Proving Temple's hypothesis for ¹A₁, ³A₁ and ³B₂ in BH₃⁶⁺ (75° rhombus, R = 1.25 bohr)

Two electrons move in the continuum around fixed nuclei: H(1), B, H(2) and H(3) go round a rhombus of side R, whose angle at H(1) is 75°, where R = 1.25. In atomic units Ĥ = h₁ + h₂ + 1/r₁₂, with h = −∇²/2 − 1/r_H(1) − 5/r_B − 1/r_H(2) − 1/r_H(3). Energies omit the nuclear repulsion, 2·1/1.25 + 2·5/1.25 + 5/1.5219 + 1/1.9834 ≈ 13.390. The point group is C2v, with H(1) at (0, 0.99, −0.38), B at (0, 0, 0.38), H(2) at (0, −0.99, −0.38) and H(3) at (0, 0, −1.14). In each of the sectors ¹A₁ (totally symmetric), ³A₁ and ³B₂ (transforming like y), the levels are E₀ ≤ E₁ ≤ …, with each multiplet counted once. How much repulsion must a bound on E₁ keep for Temple's inequality to bound E₀?

Bounds are rounded outwards (lower ones and ρ down, upper ones up). Gaps and widths come from the printed numbers, and the gaps are rounded up.

For a normalized ψ of K symmetrized correlated Gaussians, λ = ⟨Ĥ⟩ is an upper bound and r = (Ĥ − λ)ψ is the residual. If λ < ρ ≤ E₁, then (Ĥ − E₀)(Ĥ − ρ) ≥ 0, which gives Temple's E₀ ≥ λ − ‖r‖²/(ρ − λ). Even with half its kinetic energy, h is certified to stay above −30. So with T the electrons' kinetic energy and any s > 0, Ĥ + c ≥ (T + s)/2 for c = 60 + s/2. Dividing the product by Ĥ + c discounts the residual's short wavelengths, and gives the weighted bound E₀ ≥ λ − μ(ρ + c)/(ρ − λ) for a certified μ ≥ 2⟨r|(T + s)⁻¹|r⟩. Both norms are rounded up far enough to cover the rounding of λ.

The states of h below −1.46 are counted by the eigenvalues above 1 of its Birman–Schwinger kernel. Expanding that in 2024 Sturmians, with a bound on the rest, shows that eigenvalue number 31 is at most 0.97, so there are only 30: 13×a₁ + 7×b₂ + 7×b₁ + 3×a₂. Gaussian orbitals |i⟩ approximate those, and 4×a₁ + 2×b₂ + b₁ more, marked °, allow for correlation. Bounds on their residuals prove h ≥ Σ eᵢ|i⟩⟨i| − 1.46(1 − P), where P projects on all 37. These are the main ones used below, with their radius about the centre of charge, their mean inverse distance from each kind of centre (which shows where they sit) and their e:

orbital | √⟨r²⟩ | ⟨1/r_H(1)⟩ | ⟨1/r_B⟩ | ⟨1/r_H(3)⟩ | e
1a₁ | 0.508 | 0.80 | 5.00 | 0.66 | −14.769
2a₁ | 0.963 | 1.03 | 1.23 | 1.13 | −6.121
1b₂ | 1.04 | 1.03 | 1.23 | 0.69 | −5.605
3a₁ | 1.3 | 0.63 | 1.33 | 0.50 | −4.803
4a₁ | 1.5 | 0.75 | 0.84 | 1.37 | −3.790
2b₂ | 1.5 | 0.90 | 0.88 | 0.72 | −3.610
5a₁ | 1.6 | 0.85 | 0.81 | 0.63 | −3.304
6a₁ | 1.9 | 0.57 | 0.67 | 0.59 | −2.948
3b₂ | 2.1 | 0.57 | 0.66 | 0.45 | −2.795
7a₁ | 2.5 | 0.42 | 0.65 | 0.34 | −2.470
4b₂ | 2.3 | 0.58 | 0.52 | 0.58 | −2.129
5b₂ | 2.8 | 0.47 | 0.47 | 0.43 | −1.964
13a₁ | 4.2 | 0.28 | 0.39 | 0.24 | −1.509
8b₂° | 1.7 | 1.13 | 1.25 | 0.67 | −0.824
16a₁° | 1.7 | 0.75 | 2.33 | 0.95 | −0.332
9b₂° | 1.7 | 0.76 | 2.01 | 0.58 | −0.196
17a₁° | 1.5 | 0.68 | 4.08 | 0.57 | 0.547

Without repulsion a configuration has its bare energy, the sum of its e. A state with an electron outside P is only known to lie above −14.769 − 1.46 = −16.229, a ceiling on every bound from these orbitals. Bazley's projection restores part of the repulsion: by Cauchy–Schwarz, 1/r₁₂ is at least the operator that is (Q r₁₂ Q)⁻¹ on a set Q of configurations and 0 elsewhere, so that replacement lowers every level. A bound is set either by an eigenvalue of the matrix inside Q or by something left outside. Q starts from the lowest two configurations. Each later step adds the lowest one outside if that holds the bound down, and otherwise the one that gains most at that step. The first few give a certificate: with their bare energies D on a diagonal and a rounded matrix M ≥ Q r₁₂ Q, completing squares in D + M⁻¹ − x leaves as many negative ones as there are eigenvalues below x. That is done with the exact M⁻¹ and shown rounded, without terms under 0.0005, and rounding M and x can leave it a little below the table's row for the same configurations. The conclusions use each table's last row, and not these short certificates. Each table also shows how far below λ the two bounds on E₀ fall with that ρ, rounded up.

¹A₁ has 17·18/2 (a₁⊗a₁) + 9·10/2 (b₂⊗b₂) + 8·9/2 (b₁⊗b₁) + 3·4/2 (a₂⊗a₂) = 240 configurations. With K = 128 (16 s), λ = −26.5606474, ‖r‖² = 2.83, s = 20, c = 70 and μ = 3.10×10⁻⁶.

added to Q | its bare energy | ρ set by | ρ | ρ − λ | Temple gap | weighted gap
nothing |  | 1a₁ 2a₁ | −20.890 | 5.6706474 | 0.500 | 0.0000269
(1a₁)² | −14.769 − 14.769 = −29.538 | 1a₁ 2a₁ | −20.890 | 5.6706474 | 0.500 | 0.0000269
1a₁ 2a₁ | −14.769 − 6.121 = −20.890 | Q's matrix | −19.965 | 6.5956474 | 0.430 | 0.0000236
1a₁ 4a₁ | −14.769 − 3.790 = −18.559 | Q's matrix | −19.936 | 6.6246474 | 0.428 | 0.0000235
1a₁ 5a₁ | −14.769 − 3.304 = −18.073 | Q's matrix | −19.920 | 6.6406474 | 0.427 | 0.0000234
1a₁ 16a₁° | −14.769 − 0.332 = −15.101 | Q's matrix | −19.908 | 6.6526474 | 0.426 | 0.0000234
1a₁ 6a₁ | −14.769 − 2.948 = −17.717 | Q's matrix | −19.897 | 6.6636474 | 0.425 | 0.0000234
all 240 |  | Q's matrix | −19.817 | 6.7436474 | 0.420 | 0.0000231

Dropping the repulsion already gives ρ > λ. For the first three, with x = −19.938:

rows of M | rows of M⁻¹, to four decimals | diagonal of D + M⁻¹ − x
0.439  −0.089  −0.026 | 2.3237  0.2047  0.0728 | −7.2763
−0.089  1.106  −0.269 | 0.2047  0.9611  0.1663 | 0.0091
−0.026  −0.269  1.587 | 0.0728  0.1663  0.6595 | 2.0385

The quadratic form is about −7.276(v₁ − 0.028v₂ − 0.010v₃)² + 2.039(v₃ + 0.083v₂)² + 0.0009v₂². Outside Q nothing is below 1a₁ 3a₁ at −19.572, so E₁ ≥ −19.938, against the table's −19.936.

³A₁ has 17·16/2 (a₁⊗a₁) + 9·8/2 (b₂⊗b₂) + 8·7/2 (b₁⊗b₁) + 3·2/2 (a₂⊗a₂) = 203 configurations. With K = 256 (58 s), λ = −19.900650, ‖r‖² = 2.15, s = 20, c = 70 and μ = 8.39×10⁻⁶.

added to Q | its bare energy | ρ set by | ρ | ρ − λ | Temple gap | weighted gap
nothing |  | 1a₁ 3a₁ | −19.572 | 0.328650 | 6.55 | 0.001288
1a₁ 2a₁ | −14.769 − 6.121 = −20.890 | 1a₁ 3a₁ | −19.572 | 0.328650 | 6.55 | 0.001288
1a₁ 3a₁ | −14.769 − 4.803 = −19.572 | Q's matrix | −18.665 | 1.235650 | 1.74 | 0.000349
1a₁ 7a₁ | −14.769 − 2.470 = −17.239 | Q's matrix | −18.637 | 1.263650 | 1.71 | 0.000342
1a₁ 17a₁° | −14.769 + 0.547 = −14.222 | Q's matrix | −18.617 | 1.283650 | 1.68 | 0.000336
1a₁ 13a₁ | −14.769 − 1.509 = −16.278 | Q's matrix | −18.598 | 1.302650 | 1.66 | 0.000332
2a₁ 3a₁ | −6.121 − 4.803 = −10.924 | Q's matrix | −18.595 | 1.305650 | 1.65 | 0.000331
all 203 |  | Q's matrix | −18.566 | 1.334650 | 1.62 | 0.000324

Dropping the repulsion already gives ρ > λ. For the first three, with x = −18.639:

rows of M | rows of M⁻¹, to four decimals | diagonal of D + M⁻¹ − x
1.144  −0.067  −0.007 | 0.8775  0.0559  0.0105 | −1.3735
−0.067  1.109  −0.308 | 0.0559  0.9414  0.1307 | 0.0084
−0.007  −0.308  2.222 | 0.0105  0.1307  0.4682 | 1.8682

The quadratic form is about 1.868(v₃ + 0.006v₁ + 0.070v₂)² − 1.374(v₁ − 0.040v₂)² + 0.0015v₂². Outside Q nothing is below 1a₁ 4a₁ at −18.559, so E₁ ≥ −18.639, against the table's −18.637.

³B₂ has 17·9 (a₁⊗b₂) + 8·3 (b₁⊗a₂) = 177 configurations. With K = 256 (59 s), λ = −19.307076, ‖r‖² = 2.53, s = 20, c = 70 and μ = 7.58×10⁻⁶.

added to Q | its bare energy | ρ set by | ρ | ρ − λ | Temple gap | weighted gap
nothing |  | 1a₁ 2b₂ | −18.379 | 0.928076 | 2.73 | 0.000422
1a₁ 1b₂ | −14.769 − 5.605 = −20.374 | 1a₁ 2b₂ | −18.379 | 0.928076 | 2.73 | 0.000422
1a₁ 2b₂ | −14.769 − 3.610 = −18.379 | Q's matrix | −17.676 | 1.631076 | 1.56 | 0.000244
1a₁ 4b₂ | −14.769 − 2.129 = −16.898 | Q's matrix | −17.663 | 1.644076 | 1.54 | 0.000242
1a₁ 8b₂° | −14.769 − 0.824 = −15.593 | Q's matrix | −17.647 | 1.660076 | 1.53 | 0.000240
1a₁ 5b₂ | −14.769 − 1.964 = −16.733 | Q's matrix | −17.631 | 1.676076 | 1.51 | 0.000237
1a₁ 9b₂° | −14.769 − 0.196 = −14.965 | Q's matrix | −17.623 | 1.684076 | 1.51 | 0.000236
all 177 |  | Q's matrix | −17.603 | 1.704076 | 1.49 | 0.000234

Dropping the repulsion already gives ρ > λ. For the first three, with x = −17.665:

rows of M | rows of M⁻¹, to four decimals | diagonal of D + M⁻¹ − x
1.070  −0.221  −0.020 | 0.9657  0.1484  0.0270 | −1.7433
−0.221  1.493  −0.301 | 0.1484  0.7102  0.0914 | −0.0038
−0.020  −0.301  2.372 | 0.0270  0.0914  0.4334 | 1.2004

The quadratic form is about −1.743(v₁ − 0.085v₂ − 0.015v₃)² + 1.201(v₃ + 0.078v₂)² + 0.0015v₂². Outside Q nothing is below 1a₁ 3b₂ at −17.564, so E₁ ≥ −17.665, against the table's −17.663.

Below, E₀ is enclosed by λ and the smallest gap. Separate Ritz calculations bound E₁ from above. The width of E₀'s enclosure is given relative to the ionization energy (the ion's ground energy, from a separate trial function, less this level's upper bound: −14.763 + 26.560 = 11.797 for ¹A₁, −14.763 + 19.900 = 5.137 for ³A₁, −14.763 + 19.307 = 4.544 for ³B₂).

sector | leading configurations of E₀ → E₁ (uncertified) | E₀ | width | E₁ | E₁ − E₀
¹A₁ | (1a₁)² (98%) → 1a₁ 2a₁ (96%) | [−26.5606705, −26.5606474] | 0.00020% | [−19.817, −19.761] | [6.743, 6.800]
³A₁ | 1a₁ 2a₁ (98%) → 1a₁ 3a₁ (96%) | [−19.900974, −19.900650] | 0.0063% | [−18.566, −18.537] | [1.334, 1.364]
³B₂ | 1a₁ 1b₂ (97%) → 1a₁ 2b₂ (95%) | [−19.307310, −19.307076] | 0.0051% | [−17.603, −17.565] | [1.704, 1.743]

The second Ritz value of ψ's Gaussians, −19.662 in ¹A₁, is above E₁ and would be a false ρ. The lowest triplet is ³A₁, as the same methods give ³B₂ ≥ −19.307310, ³B₁ ≥ −18.842 and ³A₂ ≥ −17.196.